Blume–Capel model on the half-garnet lattice, with J₁, J₂, h and D

The infinite half-garnet lattice has sites (3,0,−2), (2,1,0), (−2,3,0), (0,2,1), (1,0,2), (0,−2,3), repeated with periods (4,4,4), (4,−4,4) and (−4,4,4), with metric R² = x² + y² + z². Each site has a spin S = 0 or ±1, and H = Σ J SᵢSⱼ + Σ D Sᵢ² − Σ h Sᵢ, counting each pair once, with couplings labelled by symmetry class.

class | R² | example | pairs per site
1 | 6 | (2,1,0) to (0,2,1) | 2
2 | 20 | (2,1,0) to (−2,3,0) | 2

Bound the ground-state energy per site, E₀, for (J₁, J₂, h, D) = (3, −1, 1, 4), (−3, 1, 2, 1) and (8, 3, 6, 8).

With spatial averages M = ⟨S⟩, Q = ⟨S²⟩ and C = ⟨SᵢSⱼ⟩, the energy per site is E = 2J₁C₁ + 2J₂C₂ − hM + DQ. An inequality that holds in every state of a small cluster can be averaged over all the cluster's symmetry images. That makes it a linear constraint on these moments in any configuration, periodic or not. Below, a, b, c, … are the values on a cluster's sites, in order, and brackets give the classes of their pairs. Each step adds a constraint that the last optimum violates, and minimizes E again. The steps were picked from a wider search, with the final certificate known.

For (3, −1, 1, 4), E = −M + 4Q + 6C₁ − 2C₂. Term by term, E ≥ −9 at the moments (M, Q, C₁, C₂) = (1, 0, −1, 1).
On the site a (2,1,0), the integer N = a has ⟨N⟩ = M and ⟨N²⟩ = Q, so N(N−1) ≥ 0 gives L₁ = −M + Q ≥ 0. It was −1 at the last optimum; now linear programming gives E ≥ −8 at (0, 0, −1, 1).
On (2,1,0), (−2,3,0) [in class 2], (b−a)(b−a−1) ≥ 0 gives L₂ = Q − C₂ ≥ 0. It was −1; now E ≥ −6 at (0, 0, −1, 0).
On (2,1,0), (0,2,1) [in class 1], (a+b)(a+b−1) ≥ 0 gives L₃ = −M + Q + C₁ ≥ 0. It was −1; now E ≥ −5 at (−1, 0, −1, 0).
On the sites of L₃, (a+b)(a+b+1) ≥ 0 gives L₄ = M + Q + C₁ ≥ 0. It was −2; now E ≥ −4 at (0, 1, −1, 1).
On the equilateral triangle a (2,1,0), b (0,2,1), c (1,0,2) [all pairs in class 1], (a+b+c)(a+b+c−1) ≥ 0 gives L₅ = −M + Q + 2C₁ ≥ 0. It was −1; now E ≥ −5/3 at (−1/3, 1, −2/3, 1).
On the sites of L₅, (a+b+c)(a+b+c+1) ≥ 0 gives L₆ = M + Q + 2C₁ ≥ 0. It was −2/3; now E ≥ −1 at (0, 1, −1/2, 1).
On the sites of L₅, ab + ac + bc ≥ −1 in all 3³ states, so L₇ = 1 + 3C₁ ≥ 0. It was −1/2; now E ≥ −2/3 at (0, 2/3, −1/3, 2/3).
The certificate is E + 2/3 = 2L₂ + (3/2)L₅ + (1/2)L₆ + (2/3)L₇, in which no term is negative. From above, a search of periodic cells suggests S = −1 where x ≡ 1, 3 mod 4; S = +1 for 0; otherwise S = 0 (6-site cell). Per cell SᵢSⱼ sums to −4 over 12 and 8 over 12 pairs, which matches the optimum, so E₀ = −2/3.
Relative to the ordering energy (a uniformly random configuration’s energy minus this one’s), 8/3 + 2/3 = 10/3, the gap went 250%, 220%, 160%, 130%, 100%, 30%, 10%, 0, and dropping one constraint reopens it to 40% (L₂), 15% (L₅), 5.0% (L₆) or 10% (L₇). For general couplings the multipliers are −2J₂ on L₂, (2J₂ + h + D)/2 on L₅, (2J₂ − h + D)/2 on L₆ and (2J₁ − 4J₂ − 2D)/3 on L₇. Varying h alone, the proof holds for −2 ≤ h ≤ 2. Above 2 the structure is beaten by S = −1 where x ≡ 1 mod 2; otherwise S = +1 (6-site cell), with moments (1/3, 1, −1/3, 1).

For (−3, 1, 2, 1), E = −2M + Q − 6C₁ + 2C₂. With L₁ to L₇, E ≥ −9 at (1, 1, 1, −1).
On the sites of L₂, (a+b)(a+b−1) ≥ 0 gives L₈ = −M + Q + C₂ ≥ 0. It was −1; now E ≥ −7 at (1, 1, 1, 0).
On (2,1,0), (−2,3,0), (0,2,1) [ac, bc in class 1; ab in 2], (a+b−c)(a+b−c−1) ≥ 0 gives L₉ = −M + 3Q − 4C₁ + 2C₂ ≥ 0. It was −2; now E ≥ −5 at (1, 1, 1, 1).
The certificate is E + 5 = L₉ + (1 − M) + 2(1 − Q) + 2(1 − C₁). Take S = +1 everywhere. Per cell SᵢSⱼ sums to 12 over 12 and 12 over 12 pairs, which matches the optimum, so E₀ = −5.
Relative to the ordering energy, 2/3 + 5 = 17/3, the gap went 71%, 35%, 0, and dropping one constraint reopens it to 35% (L₉). As C₂ = 1 + (1/2)L₉ − (1/2)(1 − M) + (3/2)(1 − Q) − 2(1 − C₁), and C₂ ≤ 1 always, any configuration within ε of E₀ has 1 − ε ≤ C₂ ≤ 1.

For (8, 3, 6, 8), E = −6M + 8Q + 16C₁ + 6C₂. With L₁ to L₉, E ≥ −4 at (0, 2/3, −1/3, −2/3).
On the sites of L₉, (a+b+c)(a+b+c−1) ≥ 0 gives L₁₀ = −3M + 3Q + 4C₁ + 2C₂ ≥ 0. It was −2/3; now E ≥ −26/9 at (−2/9, 8/9, −1/3, −1).
On the sites of L₉, ab + ac + bc ≥ −1 in all 3³ states, so L₁₁ = 1 + 2C₁ + C₂ ≥ 0. It was −2/3; now E ≥ −2 at (0, 2/3, −1/3, −1/3).
On the tetrahedron a (4,2,−1), b (2,1,0), c (−2,3,0), d (0,2,1) [ab, bd, cd in 1; ad, bc in 2; ac in a further class 4′, with R² = 38], N = a+2b+c+2d has ⟨N⟩ = 6M and ⟨N²⟩ = 10Q + 16C₁ + 8C₂ + 2C₄′, so N(N−1) ≥ 0 gives −3M + 5Q + 8C₁ + 4C₂ + C₄′ ≥ 0. On a (3,0,−2), b (4,2,−1), c (2,1,0), d (0,2,1), e (1,0,2) [ab, ac, bc, cd, ce, de in 1; ae, bd in 2; ad, be in a further class 3, with R² = 22], N = a+b+2c+d+e has ⟨N⟩ = 6M and ⟨N²⟩ = 8Q + 20C₁ + 4C₂ + 4C₃, so N(N−1) ≥ 0 gives −3M + 4Q + 10C₁ + 2C₂ + 2C₃ ≥ 0. On a (−3,−4,−2), b (3,0,−2), c (−4,2,−1), d (−2,−5,0), e (2,1,0), f (1,0,2), g (0,−2,3) [ad, be, ef, fg in 1; bf in 2; dg, eg in 3; ag, bg, cf, df in a further class 4, with R² = 38; ac, ce in 4′; af, cg in a further class 5′, with R² = 48; ab, de in a further class 6, with R² = 52; bc, cd in a further class 7, with R² = 54; ae, bd in a further class 7′, with R² = 54], N = b+c+2f+2g−a−d−e has ⟨N⟩ = 3M and ⟨N²⟩ = 13Q + 4C₁ + 4C₂ − 8C₃ − 4C₄′, so N(N−1) ≥ 0 gives −3M + 13Q + 4C₁ + 4C₂ − 8C₃ − 4C₄′ ≥ 0. Adding these three with weights 4, 4 and 1 cancels C₃ and C₄′ and leaves L₁₂ = −27M + 49Q + 76C₁ + 28C₂ ≥ 0. It was −2; now E ≥ −20/11 at (1/11, 25/33, −1/3, −1/3).
The certificate is E + 20/11 = (12/11)L₅ + (9/11)L₁₀ + (20/11)L₁₁ + (1/11)L₁₂. Take S = −1 at (0,−2,−5), (3,0,−2), (−3,4,−2), (−6,1,0), (6,3,0), (0,2,1), (2,−1,4), (−2,5,4); S = +1 at (2,−1,−4), (5,4,−2), (2,1,0), (−2,3,0), (0,−2,3), (6,5,4), (3,0,6), (0,2,9); otherwise S = 0, with periods (0,8,0), (8,0,8), (8,0,−8) (24-site cell). Per cell SᵢSⱼ sums to −16 over 48 and −8 over 48 pairs, and the moments are (0, 2/3, −1/3, −1/6), so −20/11 ≤ E₀ ≤ −1. The gap, (9/11)·(1/3) + (20/11)·(1/6) + (1/11)·(8/3) = 9/11, comes from L₁₀ = 1/3, L₁₁ = 1/6 and L₁₂ = 8/3. The search did not close it.
Relative to the ordering energy, 16/3 + 1 = 19/3, the gap went 47%, 30%, 16%, 13%, and dropping one constraint widens it to 19% (L₁₀), 22% (L₁₁) or 16% (L₁₂). Dropping just L₅ costs nothing. The simpler choice of S = −1 where x − z ≡ 2, 7, 13 mod 16; otherwise S = +1 (12-site cell) has moments (1/6, 1, −1/3, −1/3), so the certificate's nonzero terms are L₅ = 1/6, L₁₀ = 1/2 and L₁₂ = 59/6, and it lies (12/11)·(1/6) + (9/11)·(1/2) + (1/11)·(59/6) = 49/33 above the lower bound.

The searches whose results were kept took 0.3 s.